Casimir bounds for spins 1 and 3/2 on a centred cube with capped faces and no cube edges

Sites 1…8, 15 have spin s = 1; sites 9…14 have spin s = 3/2. H = Σ J Sᵢ·Sⱼ over 32 bonds:
J = 4 on 1–15, 2–15, 3–15, 4–15, 5–15, 6–15, 7–15, 8–15
J = 1 on 1–9, 1–11, 1–13, 2–10, 2–11, 2–13, 3–9, 3–12, 3–13, 4–10, 4–12, 4–13, 5–9, 5–11, 5–14, 6–10, 6–11, 6–14, 7–9, 7–12, 7–14, 8–10, 8–12, 8–14
Bound E₀, the lowest of its 8.1×10⁷ energies, by splitting H into solvable pieces.

Bounds are rounded outwards (lower ones down, upper ones up). Gaps, the slack and its shares come from the printed numbers.

If H is a sum of pieces, E₀ is at least the sum of their lowest eigenvalues. S(A) sums the spins on the sites A, so S(A)² = Σ s(s+1) + 2Σ Sᵢ·Sⱼ. Two such spins of sizes a and b, coupled to c (written a ⊗ b → c), have S(A)·S(B) = [c(c+1) − a(a+1) − b(b+1)]/2. Images are under the 48 symmetries generated by (3 5)(4 6)(11 13)(12 14), (2 3)(6 7)(9 11)(10 12) and (1 2)(3 4)(5 6)(7 8)(9 10).

Minimizing each bond, E₀ ≥ −24×1×(3/2 + 1) − 8×4×1×(1 + 1) = −124. That would need S₁₅·S(1…8) = −8×2 = −16, below its minimum −9.

A star is a site with some of its neighbours. A linear program shares the couplings among stars:
  3 S₁₅·S(1…8) ≥ −3×1×(8 + 1) = −27
  S₁·S(9,11,13,15) ≥ −1×(11/2 + 1) = −6.5 [8 images]
Pairs in several pieces get their full J: 3 + 1 = 4 on 1–15 (and pairs equivalent by symmetry). So E₀ ≥ −27 − 8×6.5 = −79. Bicliques such as S(9,15)·S(1,3,5,7) gain nothing.

Any state's mean energy bounds E₀ from above. A collinear state with 9…15 down satisfies every bond and gives −8×4 − 24×1.5 = −68. In a coupled state Sᵢ acts as gᵢS(A) (projection theorem), with g = 1 at first. Joining A to B adds the energy K times the product S(A)·S(B), where K = Σ J gᵢgⱼ over the bonds between them:
  Align S(1…8) to 8: g = 1/8.
  Align S(9…14) to 9: g = 1/6.
  S(1…8) with S₁₅, 8 ⊗ 1 → 7: product (56 − 72 − 2)/2 = −9, K = 8×4×(1/8) = 4, energy −36; g scales by (72 − 9)/56 = 9/8 and −1/8.
  S(1…8,15) with S(9…14), 7 ⊗ 9 → 2: product (6 − 56 − 90)/2 = −70, K = 24×1×(9/64)×(1/6) = 0.5625, energy −39.375.
So E₀ ≤ −36 − 39.375 = −75.375, with S = 2.

method | certified E₀ | relative gap to −76.999
32 bonds | ≥ −124.000 | 61%
+ 401 stars | ≥ −79.000 | 2.6%
+ 90 bicliques | ≥ −79.000 | 2.6%
+ mixtures of S(A)², S(B)², S(A)·S(B) on pairs, ≤ 6 connected sites, stars or bicliques (0.1 s) | ≥ −79.000 | 2.6%
SDP, ⟨O†O⟩ ≥ 0 for O linear in the spins (9 moments, <0.1 s) | ≥ −129.727 | 68%
SDP, O quadratic (201 moments, 0.3 s) | ≥ −77.118 | 0.15%
collinear | ≤ −68.000 | 12%
coupled | ≤ −75.375 | 2.1%
matrix-product state (80 multiplets kept, S = 2, 4 s) | ≤ −76.999 | 0

Uncertified ⟨Sᵢ·Sⱼ⟩, averaged over images, in the matrix-product state (coupled state in brackets): −1.73 (−1.64) on 1–9, −1.11 (−1.13) on 1–15. The last split's slack, −76.999 + 79 = 2.001, divides among its pieces by how far their means in that state (from unrounded correlations) exceed their minima:
piece | mean | minimum | share with images
S₁·S(9,11,13,15) | −6.302 | −6.5 | 79%
3 S₁₅·S(1…8) | −26.58 | −27 | 21%